Certifying the spin gap of a C₁₂H₁₀ hydrocarbon with two squares in the Hubbard model

The molecule is C₁₂H₁₀, with the SMILES C=CC1=CC(C2=CC(C=C)=C2)=C1. Its 12 carbons, numbered in that order, have one π orbital each, and the 13 bonds are 1–2–…–10, 3–12, 5–12, 6–11 and 8–11. The Hamiltonian is H = −t Σ hᵢⱼ + U Σ nᵢ↑nᵢ↓, where hᵢⱼ = Σσ (c†ᵢσ cⱼσ + h.c.) hops along a bond. Here t = 1 and U = 2, so energies are in units of t.

For 12 π electrons in this finite lattice model, E(S) is the lowest energy with total spin S. Which spin lies lowest, and by how much?

Bounds are rounded outwards (lower ones down, upper ones up). Gaps and ratios come from the rounded numbers.

The Hückel levels are ±2.431, ±2.059, ±1.327, ±1, ±0.301 and 0 (twice), so 12 free electrons leave an open shell, with two in the two orbitals at 0. That level is spanned by |7⟩ − |11⟩ and |4⟩ − |12⟩, which share no atom. Atoms 1, 3, 5, 7, 9 and 11 form one sublattice, against six in the other, so Lieb's theorem gives S = 0, but not the size of the gap. The table has the first four of the seven possible spins.

S | multiplets | free electrons | E(S) ≤ (Lanczos vector)
0 | 226,512 | −14.24 | −9.6517
1 | 382,239 | −14.24 | −9.6230
2 | 196,625 | −13.63 | −9.2087
3 | 44,044 | −11.63 | −7.8874

The trial states suggest Δ = E(1) − E(0) ≈ 0.0287, but a positive lower bound on Δ needs a lower bound on E(1) above −9.6517. We minimize ⟨H⟩ over moments for which ⟨A†B⟩ is a positive semidefinite matrix, and verify the dual solution in interval arithmetic. The sector enters as ⟨A†Z⟩ = 0 for Z = Σnᵢ − 12 and the total Sᶻ − S and S⁺, which annihilate a multiplet's top state. Moments are averaged over particle–hole conjugation and the eight permutations of the atoms that preserve H. Rung 0 draws A and B from 1, cᵢσ, nᵢ, nᵢ↑nᵢ↓, cᵢ↑cᵢ↓ and the spins Sᵢ, and each later rung adds a family, all together with adjoints, spin-rotated images and i ↔ j.

rung | added | moments | seconds | E(0) ≥ | E(1) ≥ | Δ ≥ | Δ ≤
0 | – | 124 and 212 | 0.2 | −14.2359 | −14.2359 | −4.5842 | 4.6129
1 | nᵢ↓cᵢ↑ on the 12 atoms | 160 and 284 | 0.3 | −10.4407 | −10.2710 | −0.6193 | 0.8177
2 | Sᶻᵢcⱼ↑ + S⁻ᵢcⱼ↓ on the 13 bonds | 276 and 528 | 0.7 | −9.9524 | −9.8995 | −0.2478 | 0.3294
3 | Sᶻᵢcₖ↑ + S⁻ᵢcₖ↓ on the 14 pairs i, k two bonds apart | 464 and 927 | 2.4 | −9.8038 | −9.7749 | −0.1232 | 0.1808
4 | nᵢcⱼ↑ on the 13 bonds | 697 and 1413 | 7.7 | −9.7891 | −9.7605 | −0.1088 | 0.1661
5 | c†ⱼ↓cᵢ↑cᵢ↓ on the 13 bonds | 990 and 2016 | 16 | −9.7577 | −9.7269 | −0.0752 | 0.1347
6 | c†c and cc on all 66 pairs (the D, Q and G conditions) | 1639 and 3819 | 61 | −9.7242 | −9.6875 | −0.0358 | 0.1012

No rung proves Δ > 0: the last leaves 0.0645 between the bounds on E(1), which is 2.2 times the expected gap. The differences of each rung's two lower bounds, 0.1697, 0.0529, 0.0289, 0.0286, 0.0308 and 0.0367 from rung 1 on, are only estimates. At rung 5, a rotation-invariant mixture with only ⟨S²⟩ ≥ 2 has 990 moments and gives E(1) ≥ −9.7571, a loss of 0.0302. Keeping Sᶻ = 1 but dropping the condition on S⁺ gives −9.7269, with no loss at these digits.

Some uncertified moments at rung 6, beside the symmetry-averaged trial states', are:

moment | S = 0, optimum | S = 0, trial | S = 1, optimum | S = 1, trial
⟨Sᶻ₁⟩ | 0.000 | 0.000 | −0.003 | −0.014
⟨Sᶻ₂⟩ | 0.000 | 0.000 | 0.009 | 0.010
⟨Sᶻ₃⟩ | 0.000 | 0.000 | −0.021 | −0.029
⟨Sᶻ₄⟩ | 0.000 | 0.000 | 0.261 | 0.270
⟨Sᶻ₅⟩ | 0.000 | 0.000 | −0.006 | −0.007
⟨h₁₂⟩ | 1.558 | 1.586 | 1.560 | 1.595
⟨h₂₃⟩ | 0.903 | 0.881 | 0.899 | 0.870
⟨h₃₄⟩ | 0.960 | 0.972 | 0.971 | 0.992
⟨h₄₅⟩ | 0.822 | 0.814 | 0.815 | 0.802
⟨h₅₆⟩ | 1.198 | 1.219 | 1.213 | 1.248
electrons per orbital at −1.000 | 1.892 | 1.897 | 1.893 | 1.900
electrons per orbital at −0.301 | 1.722 | 1.735 | 1.749 | 1.793
electrons per orbital at 0.000 | 1.000 | 1.000 | 1.000 | 1.000
electrons per orbital at 0.301 | 0.278 | 0.265 | 0.251 | 0.207

For other values of U the first rungs give these lower bounds on Δ.

U | E(0) ≤ | E(1) ≤ | difference | rung 1 | rung 2 | rung 3 | rung 4 | rung 5
1 | −11.711 | −11.707 | 0.004 | −0.256 | −0.108 | −0.049 | −0.042 | −0.026
4 | −6.835 | −6.694 | 0.141 | −0.987 | −0.361 | −0.143 | −0.129 | −0.097
8 | −4.105 | −3.900 | 0.205 | −0.949 | −0.316 | −0.052 | −0.043 | −0.024
16 | −2.199 | −2.057 | 0.142 | −0.625 | −0.197 | 0.006 | 0.009 | 0.016